Which occupied and virtual blocks of T1 and T2 matter: 10 electrons in 8 orbitals of the molecule C=C(C)C#CO with its C5–O–H12 angle at 95°

The molecule C₅H₆O (SMILES C=C(C)C#CO, with its heavy atoms numbered from the left), with its C5–O–H12 angle set to 95°. Its heavy atoms lie in the xy plane. Bond lengths in Å: C4–C5 1.20; C5–O 1.31. We keep 10 electrons in 8 localized RHF/6-31G orbitals, and freeze the other 34. Filled in the mean field: 1 = σ(C5–O), 2 = sp(O), 3 = pz(O), 4 = πz(C4–C5), 5 = π(C4–C5). Empty: 6 = π*(C4–C5), 7 = πz*(C4–C5), 8 = σ*(C5–O).

H = Σ h_pq E_pq + ½ Σ (pq|rs)(E_pq E_rs − δ_qr E_ps), where E_pq = a_p†a_q + b_p†b_q, and a and b annihilate up and down electrons. Our bounds are for this finite model, defined by these rounded integrals, with h_pq = h_qp, (pq|rs) = (qp|rs) = (rs|pq) and all others zero. Repulsion integrals under 15 were replaced by their mean field. All energies are in millihartree.
h11 = −5763, h22 = −5129, h33 = −4928, h44 = −3497, h55 = −3566, h66 = −3331, h77 = −3394, h88 = −4443, h12 = −330, h15 = −6, h18 = 411, h25 = 95, h26 = 161, h28 = 170, h34 = −174, h37 = −282, h47 = 490, h56 = 497, h68 = 14
(11|11) = 838, (11|22) = 580, (11|33) = 636, (11|44) = 355, (11|55) = 375, (11|66) = 406, (11|77) = 423, (11|88) = 747, (22|22) = 889, (22|33) = 705, (22|44) = 239, (22|55) = 250, (22|66) = 279, (22|77) = 294, (22|88) = 568, (33|33) = 745, (33|44) = 265, (33|55) = 273, (33|66) = 298, (33|77) = 324, (33|88) = 593, (44|44) = 479, (44|55) = 443, (44|66) = 453, (44|77) = 478, (44|88) = 375, (55|55) = 488, (55|66) = 493, (55|77) = 449, (55|88) = 395, (66|66) = 523, (66|77) = 474, (66|88) = 425, (77|77) = 507, (77|88) = 441, (88|88) = 719
(12|12) = 33, (13|13) = 58, (15|15) = 16, (16|16) = 20, (17|17) = 21, (18|18) = 188, (23|23) = 95, (26|26) = 17, (28|28) = 45, (37|37) = 38, (38|38) = 28, (45|45) = 20, (47|47) = 132, (48|48) = 17, (56|56) = 140, (58|58) = 20, (67|67) = 20, (68|68) = 32, (78|78) = 35
(11|12) = 32, (11|18) = −79, (11|25) = −19, (11|26) = −24, (11|28) = −61, (11|34) = 33, (11|37) = 49, (11|47) = −121, (11|56) = −125, (22|12) = 29, (22|18) = −170, (22|26) = −85, (22|28) = 31, (22|37) = 114, (22|47) = −61, (22|56) = −63, (33|12) = 33, (33|18) = −162, (33|26) = −50, (33|34) = 15, (33|37) = 111, (33|47) = −70, (33|56) = −69, (44|18) = 71, (44|26) = 20, (44|28) = −31, (44|37) = −42, (55|18) = 75, (55|26) = 24, (55|28) = −33, (55|37) = −35, (66|18) = 74, (66|26) = 22, (66|28) = −35, (66|37) = −33, (77|18) = 70, (77|26) = 16, (77|28) = −35, (77|37) = −33, (88|12) = 17, (88|18) = −46, (88|25) = −16, (88|26) = −22, (88|28) = −46, (88|34) = 29, (88|37) = 42, (88|47) = −122, (88|56) = −126
(12|18) = −30, (12|28) = −26, (13|23) = 41, (13|38) = −29, (13|78) = −26, (14|17) = −15, (14|78) = −20, (15|16) = −17, (15|58) = 17, (15|68) = −21, (16|58) = −18, (16|68) = 23, (17|48) = −17, (17|78) = 23, (18|26) = 31, (18|37) = −62, (18|47) = −32, (18|56) = −33, (23|27) = 27, (23|38) = −18, (25|56) = 15, (26|37) = −17, (34|47) = −27, (34|56) = −22, (45|67) = 18, (47|56) = 108, (48|78) = −22, (58|68) = −23

We want the energy E of the lowest singlet to within 2, using only some blocks of the three-index conditions. A block takes each factor from one class of the mean field's orbitals: occupied (o), {1,2,3,4,5}; virtual (v), {6,7,8}. The variational 2-RDM (two-electron reduced density matrix) lower bound, or bootstrap, is a semidefinite program. Its unknowns are the one- and two-body moments (expectation values), and it minimizes ⟨H⟩ under conditions that the true state meets. The moments that it finds, the minimizer, need not be those of any state. They can be taken real, and averaged over spin rotations and the changes of orbitals' signs that leave H unchanged. We start with the sum rules ⟨N⟩ = 10, ⟨E_pq N⟩ = 10⟨E_pq⟩ and ⟨S²⟩ = 0, and with ⟨O†O⟩ ≥ 0 for every O that removes two electrons (the P condition), adds two (Q) or moves one (G). At each step we try further conditions, shortlist them, and from that list keep the cheapest that meets the target, or else the cheapest that gains at least half as much as the best. A new block can be a matrix of its own, or share one with other blocks, which adds the entries between them. If it joins the last matrix that we kept, we count only the rise in cost.

For orbital 1, say, α1 = a1†a1, β1 = b1†b1, α1′ = 1 − α1, n1 = E11, m1 = 2 − n1, S1 is its spin, and z1 and d1 project on zero and double occupation. A configuration lists the number of electrons in each orbital. The upper bound comes from a truncated configuration-interaction (CI) trial state, here multireference CISD (up to two electrons moved from 22222000 or 22211110), at −26378.82. Its main configurations, with their weights rounded down, are 22222000 93.9%, 22211110 2.0%, 22220200 1.3%, 22202020 1.1%, 02222002 0.50%, 12122011 0.29%. We build several such states with the help of full CI, which is affordable here, and pick one with a small error. Full CI also guides the search, by showing how much is left to gain. Numbers are computed in floating point unless they are called proved. Proved bounds are rounded outwards. Unproved energies and gains can be off by 1 in their last digit, as we round them so that they add up. Working uses the printed numbers, an expectation value given without working uses the unrounded moments, and a 0 may be a small number rounded.

Step 1. P, Q and G give −26388.01, which leaves a gap of 9.19. We show a few of the moments, rounded, in units of 10⁻⁴. We mostly pick ones that differ a lot from the trial state's, or that a test below depends on.
moment | meaning | trial state | minimizer
z1 | σ(C5–O) empty | 53 | 78
m5n6 | holes in π(C4–C5) times electrons in π*(C4–C5) | 804 | 943
m5n8 | holes in π(C4–C5) times electrons in σ*(C5–O) | 18 | 162
n6n8 | electrons in π*(C4–C5) times electrons in σ*(C5–O) | 20 | 179
S6·S7 | spin correlation of π*(C4–C5) and πz*(C4–C5) | −5 | 40
E51E86 | electrons from σ(C5–O) to π(C4–C5) and from π*(C4–C5) to σ*(C5–O) | 132 | 220
E64E75 | electrons from πz(C4–C5) to π*(C4–C5) and from π(C4–C5) to πz*(C4–C5) | 1385 | 1847
Against the trial state, the minimizer changes the terms of H that move no electrons by +15.2. Among the others, it saves most on moving two electrons from πz(C4–C5) and π(C4–C5) to π*(C4–C5) and πz*(C4–C5) (−5.7), then a pair from σ(C5–O) to σ*(C5–O) (−4.5), then a pair from π(C4–C5) to π*(C4–C5) (−3.0).
With K = n6 + n7 + n8 electrons excited, ⟨K(K − 1)⟩/⟨K⟩ would be 1 for double excitations alone. It is 1.09 in the trial state and 1.54 in the minimizer, whose excitations come in larger bunches.

To find the numbered tests, we scan thousands of simple three-index inequalities at the minimizer, and pick a few that it breaks, favouring short ones with a large estimated gain.

Erdahl's T2 condition is ⟨O†O + OO†⟩ ≥ 0 for any sum O of products of a creator followed by two annihilators. The three-body terms cancel.
(1) This tests the amplitude for moving two electrons from σ(C5–O) and π*(C4–C5) to π(C4–C5) and σ*(C5–O) with the T2 operators u = b1†a1a8, v = b4†a1a7 and w = b5†a1a6, writing (u,v) for ⟨u†v + vu†⟩.
(u,u) = ⟨α1β1′α8 + α1′β1α8′⟩ = ⟨½ m1 − z1 + ⅔ S1·S8⟩ = ½(208) − 78 + ⅔(−23) ≈ 10.7
(v,v) = ⟨α1β4′α7 + α1′β4α7′⟩ = ⟨½ m1 − ¼ m1m4 − ¼ m1n7 + ¼ m4n7 + ⅓ S1·S4 + ⅓ S1·S7 + ⅓ S4·S7⟩ = ½(208) − ¼(109) − ¼(133) + ¼(845) + ⅓(3) + ⅓(−7) + ⅓(−175) ≈ 195
(w,w) = ⟨α1β5′α6 + α1′β5α6′⟩ = ⟨½ m1 − ¼ m1m5 − ¼ m1n6 + ¼ m5n6 + ⅓ S1·S5 + ⅓ S1·S6 + ⅓ S5·S6⟩ = ½(208) − ¼(154) − ¼(162) + ¼(943) + ⅓(10) + ⅓(−21) + ⅓(−176) ≈ 198
(u,v) = ⟨−a8†b4†b1a7⟩ = ⟨−⅓ E41E87 − ⅙ E81E47⟩ = −⅓(196) − ⅙(−74) = −53
(u,w) = ⟨−a8†b5†b1a6⟩ = ⟨−⅓ E51E86 − ⅙ E81E56⟩ = −⅓(220) − ⅙(−74) = −61
(v,w) = ⟨−a7†b5†b4a6⟩ = ⟨−⅓ E54E76 − ⅙ E74E56⟩ = −⅓(−344) − ⅙(766) = −13
For O = 4u + v + w, (O,O) = 16(10.7) + 195 + 198 + 8(−53) + 8(−61) + 2(−13) ≈ −374, which is impossible. The trial state gives 137.

T1 is like T2, but for products of three annihilators.
(2) This tests the amplitude for moving two electrons from σ(C5–O) and π*(C4–C5) to π(C4–C5) and σ*(C5–O) with the T1 operators u = a5a6b8, v = a1a8b8 and w = a1a6b6.
(u,u) = ⟨α5α6β8 + α5′α6′β8′⟩ = ⟨½ m5 − ¼ m5n6 − ¼ m5n8 + ¼ n6n8 + ⅓ S5·S6 − ⅓ S5·S8 − ⅓ S6·S8⟩ = ½(589) − ¼(943) − ¼(162) + ¼(179) + ⅓(−176) − ⅓(−16) − ⅓(14) = 5
(v,v) = ⟨α1α8β8 + α1′α8′β8′⟩ = ⟨½ m1 + d8 − ½ m1n8⟩ = ½(208) + 99 − ½(386) = 10
(w,w) = ⟨α1α6β6 + α1′α6′β6′⟩ = ⟨½ m1 + d6 − ½ m1n6⟩ = ½(208) + 178 − ½(162) = 201
(u,v) = ⟨a1†a8†a6a5⟩ = ⟨⅙ E15E86 − ⅙ E85E16⟩ = ⅙(47) − ⅙(47) = 0
(u,w) = ⟨a5†b8†b6a1⟩ = ⟨⅓ E51E86 + ⅙ E81E56⟩ = ⅓(220) + ⅙(−74) = 61
(v,w) = ⟨a8†b8†b6a6⟩ = ⟨½ E86²⟩ = ½(76) = 38
For O = 6u + 3v − 2w, (O,O) = 36(5) + 9(10) + 4(201) + 36(0) − 24(61) − 12(38) = −846, which is impossible. The trial state gives 365.

A condition's cost is its number of Lagrange multipliers: one for an equation or inequality, and r(r + 1)/2 for each spin block with r rows, which makes 6304 for P, Q and G. Its least eigenvalue is that of its matrix at the current minimizer, in the moments' units, with a row for each distinct product of operators. Its gain is the rise in the bound when we add it and solve again.
condition | cost | least eigenvalue | gain
T1 on ooo | 875 | 9435 | 0.00
T1 on oov | 3315 | −31 | 1.83
T1 on ovv | 1155 | −39 | 1.88
T1 on vvv | 37 | 9402 | 0.00
T2 on o†oo | 9150 | −4.4 | 0.00
T2 on o†ov | 14175 | −33 | 2.30
T2 on o†vv | 1155 | 9375 | 0.00
T2 on v†oo | 3315 | 9389 | 0.00
T2 on v†ov | 5130 | −33 | 1.72
T2 on v†vv | 423 | 3.6 | 0.00
We keep T1 on ovv, and the gap falls to 7.31.

Step 2.
moment | meaning | trial state | minimizer
d8 | σ*(C5–O) doubly occupied | 62 | 86
n7 | electrons in πz*(C4–C5) | 523 | 617
m4n7 | holes in πz(C4–C5) times electrons in πz*(C4–C5) | 722 | 841
n6n8 | electrons in π*(C4–C5) times electrons in σ*(C5–O) | 20 | 152
E74E65 | electrons from πz(C4–C5) to πz*(C4–C5) and from π(C4–C5) to π*(C4–C5) | −2918 | −3112
⟨K(K − 1)⟩/⟨K⟩ is 1.43, against 1.09 in the trial state.

(3) This tests the amplitude for moving two electrons from σ(C5–O) and πz*(C4–C5) to πz(C4–C5) and σ*(C5–O) with the T2 operators u = E14a7, v = E17a4 and w = E87a7.
(u,u) = ⟨m4 − ½ m1m4 + ½ m1n7 − ½ m4n7 − 2 S1·S4⟩ = 127
(v,v) = ⟨m4 − ½ m1m4 + ½ m1n7 − ½ m4n7 − 2 S1·S7⟩ = 123
(w,w) = ⟨½ n8 + d7 − ½ n7n8⟩ = 208
(u,v) = ⟨−½ m4 + ¼ m1m4 − ¼ m1n7 + ¼ m4n7 + S1·S4 + S1·S7 − S4·S7⟩ = 105
(u,w) = ⟨½ E41E87⟩ = 87
(v,w) = ⟨−½ E41E87 − ½ E81E47⟩ = −44
For O = 3u − 3v − 2w, (O,O) = 9(127) + 9(123) + 4(208) − 18(105) − 12(87) + 12(−44) = −380, which is impossible. The trial state gives 644.

(4) This tests the amplitude for moving two electrons from σ(C5–O) and π*(C4–C5) to π(C4–C5) and σ*(C5–O) with the T2 operators u = b8†a1a8, v = b6†a5a8 and w = b7†a4a8.
(u,u) = ⟨α1α8β8′ + α1′α8′β8⟩ = ⟨½ n8 − d8 + ⅔ S1·S8⟩ = 5
(v,v) = ⟨α5β6′α8 + α5′β6α8′⟩ = ⟨½ n8 + ¼ m5n6 − ¼ m5n8 − ¼ n6n8 + ⅓ S5·S6 + ⅓ S5·S8 + ⅓ S6·S8⟩ = 222
(w,w) = ⟨α4β7′α8 + α4′β7α8′⟩ = ⟨½ n8 + ¼ m4n7 − ¼ m4n8 − ¼ n7n8 + ⅓ S4·S7 + ⅓ S4·S8 + ⅓ S7·S8⟩ = 203
(u,v) = ⟨−a5†b8†b6a1⟩ = ⟨−⅓ E51E86 − ⅙ E81E56⟩ = −49
(u,w) = ⟨−a4†b8†b7a1⟩ = ⟨−⅓ E41E87 − ⅙ E81E47⟩ = −44
(v,w) = ⟨−a5†b7†b6a4⟩ = ⟨−⅓ E54E76 − ⅙ E74E56⟩ = 12
For O = 5u + v + w, (O,O) = 25(5) + 222 + 203 + 10(−49) + 10(−44) + 2(12) = −356, which is impossible. The trial state gives 115.

From here on we list a block on its own only if its least eigenvalue is negative, and among the six lowest for single blocks. We try only a few shared matrices: up to five that add a block to the last matrix that we kept and, from step 3, up to two that pair new blocks of the other type, T1 or T2. Where there are more to choose from, we compare their least eigenvalues, and favour low ones. We solve with 12 conditions, and list 7.
condition | cost | least eigenvalue | gain
T1 on oov | 3315 | −18 | 0.47
T2 on o†oo | 9150 | −0.44 | 0.00
T2 on o†ov | 14175 | −14 | 0.66
T2 on v†ov | 5130 | −15 | 0.45
T1 on ovv and ooo in one matrix | 2825 | −17 | 1.14
T1 on ovv and oov in one matrix | 7140 | −25 | 1.20
T1 on ovv and vvv in one matrix | 412 | −0.90 | 0.02
We keep T1 on ovv and ooo in one matrix, and the gap falls to 6.17.

Step 3.
moment | meaning | trial state | minimizer
d8 | σ*(C5–O) doubly occupied | 62 | 86
n7 | electrons in πz*(C4–C5) | 523 | 616
n6n8 | electrons in π*(C4–C5) times electrons in σ*(C5–O) | 20 | 122
E51E86 | electrons from σ(C5–O) to π(C4–C5) and from π*(C4–C5) to σ*(C5–O) | 132 | 185
E74E65 | electrons from πz(C4–C5) to πz*(C4–C5) and from π(C4–C5) to π*(C4–C5) | −2918 | −3133
⟨K(K − 1)⟩/⟨K⟩ is 1.40, against 1.09 in the trial state.

(5) This tests the amplitude for moving two electrons from σ(C5–O) and π*(C4–C5) to π(C4–C5) and σ*(C5–O) with the T2 operators u = b8†a1a8, v = b4†a4a8 and w = b6†a5a8.
(u,u) = ⟨α1α8β8′ + α1′α8′β8⟩ = ⟨½ n8 − d8 + ⅔ S1·S8⟩ = 8
(v,v) = ⟨α4β4′α8 + α4′β4α8′⟩ = ⟨½ m4 − z4 + ⅔ S4·S8⟩ = 127
(w,w) = ⟨α5β6′α8 + α5′β6α8′⟩ = ⟨½ n8 + ¼ m5n6 − ¼ m5n8 − ¼ n6n8 + ⅓ S5·S6 + ⅓ S5·S8 + ⅓ S6·S8⟩ = 227
(u,v) = ⟨−a4†b8†b4a1⟩ = ⟨⅙ E81m4 − ⅓ E84E41⟩ = −21
(u,w) = ⟨−a5†b8†b6a1⟩ = ⟨−⅓ E51E86 − ⅙ E81E56⟩ = −46
(v,w) = ⟨−a4†b6†b4a5⟩ = ⟨⅙ E65m4 − ⅓ E64E45⟩ = −6
For O = 5u + v + w, (O,O) = 25(8) + 127 + 227 + 10(−21) + 10(−46) + 2(−6) = −128, which is impossible. The trial state gives 261.

We solve with 12 conditions, and list 7.
condition | cost | least eigenvalue | gain
T1 on oov | 3315 | −9.4 | 0.11
T2 on o†ov | 14175 | −7.3 | 0.23
T2 on v†ov | 5130 | −10 | 0.19
T1 on ovv, ooo and oov in one matrix | 10440 | −21 | 0.99
T1 on ovv, ooo and vvv in one matrix | 742 | −2.3 | 0.09
T2 on o†ov and v†oo in one matrix | 30990 | −29 | 1.18
T2 on o†ov and v†ov in one matrix | 36180 | −23 | 0.97
We keep T1 on ovv, ooo and oov in one matrix, and the gap falls to 5.18.

Step 4.
moment | meaning | trial state | minimizer
n6 | electrons in π*(C4–C5) | 525 | 598
n7 | electrons in πz*(C4–C5) | 523 | 593
z1 | σ(C5–O) empty | 53 | 61
E51E86 | electrons from σ(C5–O) to π(C4–C5) and from π*(C4–C5) to σ*(C5–O) | 132 | 181
E74E65 | electrons from πz(C4–C5) to πz*(C4–C5) and from π(C4–C5) to π*(C4–C5) | −2918 | −3103
Against the trial state, the minimizer changes the terms of H that move no electrons by +10.9. Among the others, it saves most on moving two electrons from πz(C4–C5) and π(C4–C5) to π*(C4–C5) and πz*(C4–C5) (−4.0), then a pair from π(C4–C5) to π*(C4–C5) (−2.6), then a pair from πz(C4–C5) to πz*(C4–C5) (−2.1).
⟨K(K − 1)⟩/⟨K⟩ is 1.26, against 1.09 in the trial state.

(6) This tests the amplitude for moving two electrons from σ(C5–O) and π*(C4–C5) to π(C4–C5) and σ*(C5–O) with the T2 operators u = b1†a1a8, v = b4†a1a7 and w = b5†a1a6.
(u,u) = ⟨α1β1′α8 + α1′β1α8′⟩ = ⟨½ m1 − z1 + ⅔ S1·S8⟩ = 11
(v,v) = ⟨α1β4′α7 + α1′β4α7′⟩ = ⟨½ m1 − ¼ m1m4 − ¼ m1n7 + ¼ m4n7 + ⅓ S1·S4 + ⅓ S1·S7 + ⅓ S4·S7⟩ = 204
(w,w) = ⟨α1β5′α6 + α1′β5α6′⟩ = ⟨½ m1 − ¼ m1m5 − ¼ m1n6 + ¼ m5n6 + ⅓ S1·S5 + ⅓ S1·S6 + ⅓ S5·S6⟩ = 232
(u,v) = ⟨−a8†b4†b1a7⟩ = ⟨−⅓ E41E87 − ⅙ E81E47⟩ = −38
(u,w) = ⟨−a8†b5†b1a6⟩ = ⟨−⅓ E51E86 − ⅙ E81E56⟩ = −45
(v,w) = ⟨−a7†b5†b4a6⟩ = ⟨−⅓ E54E76 − ⅙ E74E56⟩ = 9
For O = 6u + v + w, (O,O) = 36(11) + 204 + 232 + 12(−38) + 12(−45) + 2(9) = −146, which is impossible. The trial state gives 114.

We solve with 10 conditions, and list 5.
condition | cost | least eigenvalue | gain
T2 on o†ov | 14175 | −6.2 | 0.28
T2 on v†ov | 5130 | −5.3 | 0.12
T1 on ovv, ooo, oov and vvv in one matrix | 1372 | −1.9 | 0.07
T2 on o†ov and v†oo in one matrix | 30990 | −20 | 0.91
T2 on o†ov and v†vv in one matrix | 19323 | −8.1 | 0.59
We keep T2 on o†ov and v†vv in one matrix, and the gap falls to 4.59.

Step 5.
moment | meaning | trial state | minimizer
m5 | holes in π(C4–C5) | 515 | 579
n6 | electrons in π*(C4–C5) | 525 | 590
n7 | electrons in πz*(C4–C5) | 523 | 594
E65² | a pair from π(C4–C5) to π*(C4–C5) | −2315 | −2471
E74E65 | electrons from πz(C4–C5) to πz*(C4–C5) and from π(C4–C5) to π*(C4–C5) | −2918 | −3135

We solve with 9 conditions, and list 4.
condition | cost | least eigenvalue | gain
T2 on o†ov, v†vv and o†oo in one matrix | 35475 | −1.6 | 0.27
T2 on o†ov, v†vv and o†vv in one matrix | 10380 | −0.54 | 0.06
T2 on o†ov, v†vv and v†oo in one matrix | 19110 | −19 | 1.11
T2 on o†ov, v†vv and v†ov in one matrix | 24840 | −2.3 | 0.25
We keep T2 on o†ov, v†vv and v†oo in one matrix, and the gap falls to 3.48.

Step 6.
moment | meaning | trial state | minimizer
m3 | holes in pz(O) | 56 | 81
n6 | electrons in π*(C4–C5) | 525 | 571
n7 | electrons in πz*(C4–C5) | 523 | 580
E65² | a pair from π(C4–C5) to π*(C4–C5) | −2315 | −2431
E81E73 | electrons from σ(C5–O) to σ*(C5–O) and from pz(O) to πz*(C4–C5) | 1073 | 1185

We solve with 7 conditions, and list 3.
condition | cost | least eigenvalue | gain
T2 on o†ov, v†vv, v†oo and o†oo in one matrix | 46350 | −2.4 | 0.46
T2 on o†ov, v†vv, v†oo and o†vv in one matrix | 14205 | −1.2 | 0.10
T2 on o†ov, v†vv, v†oo and v†ov in one matrix | 32940 | −3.1 | 0.40
We keep T2 on o†ov, v†vv, v†oo and v†ov in one matrix, and the gap falls to 3.08.

Step 7.
moment | meaning | trial state | minimizer
m5 | holes in π(C4–C5) | 515 | 554
n6 | electrons in π*(C4–C5) | 525 | 568
n7 | electrons in πz*(C4–C5) | 523 | 573
E65² | a pair from π(C4–C5) to π*(C4–C5) | −2315 | −2431
E81E73 | electrons from σ(C5–O) to σ*(C5–O) and from pz(O) to πz*(C4–C5) | 1073 | 1179
Against the trial state, the minimizer changes the terms of H that move no electrons by +8.0. Among the others, it saves most on moving a pair from π(C4–C5) to π*(C4–C5) (−1.6), then two electrons from σ(C5–O) and pz(O) to πz*(C4–C5) and σ*(C5–O) (−1.3), then a pair from πz(C4–C5) to πz*(C4–C5) (−1.3).

We solve with 5 conditions, and list 2.
condition | cost | least eigenvalue | gain
T2 on o†ov, v†vv, v†oo, v†ov and o†oo in one matrix | 59850 | −6.1 | 0.74
T2 on o†ov, v†vv, v†oo, v†ov and o†vv in one matrix | 18930 | −2.5 | 0.17
We keep T2 on o†ov, v†vv, v†oo, v†ov and o†oo in one matrix, and the gap falls to 2.34.

We stop here, at our limit of seven steps.

T2′ extends T2 by letting each of its two squares add its own single annihilators, on any of the same orbitals, to O.
These seven additions cost 145643, and fall short of the target. Leaving out each matrix in turn would lose 0.02 and 2.84. For comparison, P, Q and G would leave 5.11 with all of T1 at a cost of 15792, or 2.06 with all of T2′ at a cost of 164856.

For the conditions that we kept, the Lagrange multipliers write H as a constant plus terms with nonnegative expectation values (a sum-of-squares certificate, too long to print). Rounding them and the trial state, checking in exact arithmetic and rounding the result outwards proves −26381.16 ≤ E ≤ −26378.81.
Evaluating the certificate in the trial state shows where the remaining gap is, rounded so as to add up: 0.15 in Q, 0.41 in G, 0.06 in T1 on ovv, ooo and oov in one matrix and 1.72 in T2 on o†ov, v†vv, v†oo, v†ov and o†oo in one matrix. The other condition has under 0.01. Full CI gives −26380.14, so 1.32 of the gap is the trial state's own error.